Nine pairs in 14 evenly spaced levels, with a coupling of finite range in energy

A grain has 14 twofold levels at ε₁, …, ε₁₄ = 0, 1, …, 13. With b_i† creating a pair in level i and n_i = b_i†b_i = 0 or 1, H = Σ 2ε_i n_i − Σ G_ij b_i†b_j, where G_ij = 1.6 for |i − j| ≤ 3 and 0 beyond. Bound the lowest energy E of 18 electrons that are all paired (2,002 states).

Bounds are rounded outwards (lower ones down, upper ones up). Gaps come from the printed numbers.

The best single filling of nine levels gives E ≤ 72 − 14.4 = 57.6. Second-order perturbation theory lowers that by 1.6²/2 + 1.6²/4 + 1.6²/4 + 1.6²/6 + … (6 terms) ≈ 3.840, to 53.760, which the bounds below show to be over E. ⟨H⟩ is linear in the positive matrix P_ij = ⟨b_i†b_j⟩ of trace 9, and a single pair's energies are ≥ −4.77, 0.15, 2.17, 4.23, 6.37, …, so E ≥ 9·(−4.77) = −42.93. Yang's cap of 9·6/14 = 27/7 on P's eigenvalues gives E ≥ (27/7)·(−4.77) + (27/7)·0.15 + (9/7)·2.17 ≥ −15.03.

Projected BCS gives E ≤ 50.008 and diagonalization gives E ≤ 49.758, a gain of 7.842 on the single filling, and gaps are shares of that. Minimizing ⟨H⟩ under more and more conditions that every state obeys (⪰ 0 marks a Gram matrix) gives lower bounds:
(1) P ⪰ 0, ⟨n_i⟩ ≤ 1 and Σ⟨n_i⟩ = 9 (105 moments, 40 ms): E ≥ −14.365, gap 818%. This optimum has |P(1,2)| = 1.00, above √((1 − ⟨n₁⟩)(1 − ⟨n₂⟩)) = √((1 − 1.00)(1 − 1.00)), which (2) forbids.
(2) Holes, ⟨b_i b_j†⟩ ⪰ 0 (105 moments, 40 ms): E ≥ 40.943, gap 112%.
(3) Positive density matrices for all 91 sets of two levels (196 moments, 0.2 s): E ≥ 40.943, no gain to these digits.
(4) ⟨n_i n_j⟩ ⪰ 0 and Σ_j ⟨n_i n_j⟩ = 9⟨n_i⟩ (196 moments, 0.3 s): E ≥ 48.406, gap 17%. This optimum violates (5), with the eigenvalue −0.12 at k = 11.
(5) The 28 matrices ⟨m b_i†b_j + (1 − m) b_j b_i†⟩ ⪰ 0, with m = n_k or 1 − n_k and i, j ≠ k (196 moments, 0.4 s): E ≥ 48.467, gap 16%.
(6) Both halves of (5) separately, with Σ_(k≠i,j) ⟨n_k b_i†b_j⟩ = 8 P_ij for i ≠ j (1,288 moments, 2 s): E ≥ 48.633, gap 14%.
At (5), dropping (2) gives 48.384, (3) gives 42.417 and (4) gives 47.023.

Some of the moments at some of these optima (uncertified), beside the trial states':
optimum | (1) | (2) | (4) | (6) | projected BCS | diagonalization
⟨n₁⟩ | 1.00 | 1.00 | 1.00 | 1.00 | 1.00 | 1.00
⟨n₆⟩ | 1.00 | 0.65 | 0.82 | 0.82 | 0.89 | 0.88
⟨n₇⟩ | 1.00 | 0.50 | 0.71 | 0.72 | 0.79 | 0.78
⟨n₈⟩ | 1.00 | 0.50 | 0.63 | 0.62 | 0.67 | 0.66
⟨n₉⟩ | 0.57 | 0.50 | 0.56 | 0.56 | 0.56 | 0.56
⟨n₁₀⟩ | 0.26 | 0.50 | 0.49 | 0.48 | 0.47 | 0.47
⟨n₁₁⟩ | 0.11 | 0.50 | 0.41 | 0.41 | 0.35 | 0.36
⟨n₁₂⟩ | 0.04 | 0.50 | 0.30 | 0.28 | 0.21 | 0.22
⟨n₁₃⟩ | 0.01 | 0.45 | 0.18 | 0.18 | 0.10 | 0.11
⟨n₁₄⟩ | 0.003 | 0.17 | 0.08 | 0.08 | 0.04 | 0.04
P(9,1) | 0.76 | 0.03 | 0.02 | 0.02 | 0.01 | 0.01
P(9,8) | 0.76 | 0.50 | 0.33 | 0.31 | 0.28 | 0.27
P(9,10) | 0.39 | 0.50 | 0.23 | 0.28 | 0.30 | 0.28
P(9,11) | 0.25 | 0.50 | 0.34 | 0.29 | 0.29 | 0.28
P(9,14) | 0.04 | 0.29 | 0.10 | 0.11 | 0.11 | 0.11
P's top eigenvalue | 9.00 | 4.33 | 2.25 | 2.34 | 2.19 | 2.18

So E is 48.633 to 49.758, with the lower bound from step (6), whose own certificate isn't printed. Other sectors are bounded by separate runs of step (6) and of the trial states. With levels 9 and 10 blocked by single electrons (energy 8 + 9) and eight pairs in the rest, the total is 59.365 to 59.414. Breaking that pair changes the energy by 9.607 to 10.781, against 1 without interaction. With levels 8 and 10 blocked by single electrons (energy 7 + 9) and eight pairs in the rest, the total is 59.277 to 59.358. Breaking that pair changes the energy by 9.519 to 10.725, against 2 without interaction.